16 free fermions in a floor plan of ten rectangles

· A B C
D E F ·
G H I ·
J · · ·

The lettered columns are 2, 2, 2 and 2 wide, and the rows, from the top, 3, 2, 1 and 2 high. Spinless fermions fill the lowest 16 levels λₙ of the continuum −∇² in their union, which has hard walls. Bound each level and the total energy. How sharp is Yang's inequality?

Bounds are rounded outwards (lower ones down, upper ones up). Gaps and percentages come from the printed bounds.

With area 40, the Li–Yau bound on the sum is 2π×16²/40 ≥ 40.21. Cutting the region into rectangles, and freeing each side that isn't entirely wall, lowers every level. A rectangle's levels are π² times the sum of (half-waves/length)² along x and y:

piece | size | hard on | levels/π²
ABC | 6×3 | left, right, top | (1/6)² + (1/6)² = 1/18; (1/3)² + (1/6)² = 5/36; (1/6)² + (1/2)² = 5/18; (1/2)² + (1/6)² = 5/18; (1/3)² + (1/2)² = 13/36; (2/3)² + (1/6)² = 17/36; (1/2)² + (1/2)² = 1/2; too high: (2/3)² + (1/2)² = 25/36
DGJ | 2×5 | left, bottom, top | (1/4)² + (1/5)² = 41/400; (1/4)² + (2/5)² = 89/400; (1/4)² + (3/5)² = 169/400; (3/4)² + (1/5)² = 241/400; too high: (1/4)² + (4/5)² = 281/400
EFHI | 4×3 | right, bottom | (1/8)² + (1/6)² = 25/576; (3/8)² + (1/6)² = 97/576; (1/8)² + (1/2)² = 17/64; (3/8)² + (1/2)² = 25/64; (5/8)² + (1/6)² = 241/576; too high: (5/8)² + (1/2)² = 41/64

Hard partitions raise every level:

piece | size | levels/π²
ABEFHI | 4×6 | (1/4)² + (1/6)² = 13/144; (1/4)² + (1/3)² = 25/144; (1/2)² + (1/6)² = 5/18; (1/4)² + (1/2)² = 5/16; (1/2)² + (1/3)² = 13/36; (1/2)² + (1/2)² = 1/2; (1/4)² + (2/3)² = 73/144; (3/4)² + (1/6)² = 85/144; (3/4)² + (1/3)² = 97/144; (1/2)² + (2/3)² = 25/36; (1/4)² + (5/6)² = 109/144; too high: (3/4)² + (1/2)² = 13/16
C | 2×3 | (1/2)² + (1/3)² = 13/36; (1/2)² + (2/3)² = 25/36; too high: 1 + (1/3)² = 10/9
DGJ | 2×5 | (1/2)² + (1/5)² = 29/100; (1/2)² + (2/5)² = 41/100; (1/2)² + (3/5)² = 61/100; too high: (1/2)² + (4/5)² = 89/100

Crouzeix–Raviart levels μₙ on triangles of diameter at most h give 1/λₙ ≤ 1/μₙ + (0.1893h)² (Liu). This proves λ₁₈ ≥ 7.65, which lets the Lehmann–Goerisch method turn 17 piecewise polynomial Ritz functions into lower bounds. Level by level, there are four lower bounds and two upper ones:

n | ≥ cut | ≥ enclosing 8×8 box | ≥ Liu | ≥ Lehmann | ≤ Ritz | ≤ partitioned
1 | 0.428 | 0.308 | 0.724 | 0.72867 | 0.72868 | 0.892
2 | 0.548 | 0.771 | 1.275 | 1.28378 | 1.28379 | 1.714
3 | 1.011 | 0.771 | 1.827 | 1.83878 | 1.83879 | 2.742
4 | 1.370 | 1.233 | 2.009 | 2.02239 | 2.02240 | 2.863
5 | 1.662 | 1.542 | 2.737 | 2.76335 | 2.76337 | 3.085
6 | 2.195 | 1.542 | 2.988 | 3.01513 | 3.01514 | 3.565
7 | 2.621 | 2.004 | 3.327 | 3.35491 | 3.35493 | 3.565
8 | 2.741 | 2.004 | 3.703 | 3.73676 | 3.73677 | 4.047
9 | 2.741 | 2.621 | 4.238 | 4.29284 | 4.29289 | 4.935
10 | 3.564 | 2.621 | 4.760 | 4.83702 | 4.83707 | 5.004
11 | 3.855 | 2.775 | 4.864 | 4.92415 | 4.92424 | 5.826
12 | 4.129 | 3.084 | 5.212 | 5.28394 | 5.28400 | 6.021
13 | 4.169 | 3.084 | 5.334 | 5.40723 | 5.40731 | 6.649
14 | 4.660 | 3.855 | 5.673 | 5.75061 | 5.75082 | 6.854
15 | 4.934 | 3.855 | 6.533 | 6.63304 | 6.63396 | 6.854
16 | 5.946 | 4.009 | 6.852 | 6.97362 | 6.97460 | 7.471

Below, bracketing sums the cut and partitioned columns, and the finer Liu row and the last row sum theirs. The other rows are separate runs. Rows with a polynomial degree use Lehmann–Goerisch and Ritz, on meshes that are plain or graded towards the re-entrant corners. Liu's totals are compared with the last upper bound.

method | size | total ≥ | total ≤ | gap/upper | time
bracketing | 3 and 3 pieces | 46.5 | 72.1 | 36% | –
Liu, h = 0.90 | 414 edges | 52.77 | – | 16% | 60 ms
Liu, h = 0.23 | 6984 edges | 62.05 | – | 1.3% | 0.9 s
degree 2 | 119 functions | no bound, as Ritz value 17 is 8.182 | 66.50 | – | 6 ms
degree 3 | 289 functions | 60.1 | 63.2 | 4.9% | 20 ms
degree 3, graded | 595 functions | 60.7 | 63.1 | 3.8% | 50 ms
degree 5, graded | 2591 functions | 62.8462 | 62.8488 | 0.0041% | 0.2 s

In the plane, Yang's second inequality limits each level to three times the mean of those before it. For n = 2 to 16, the Ritz values make that at most 2.19, 3.02, 3.86, 4.41, 5.19, 5.83, 6.44, 7.03, 7.68, 8.37, 8.95, 9.53, 10.1, 10.6, 11.2. It comes closest at n = 10, where Lehmann's bound is 63% of the limit.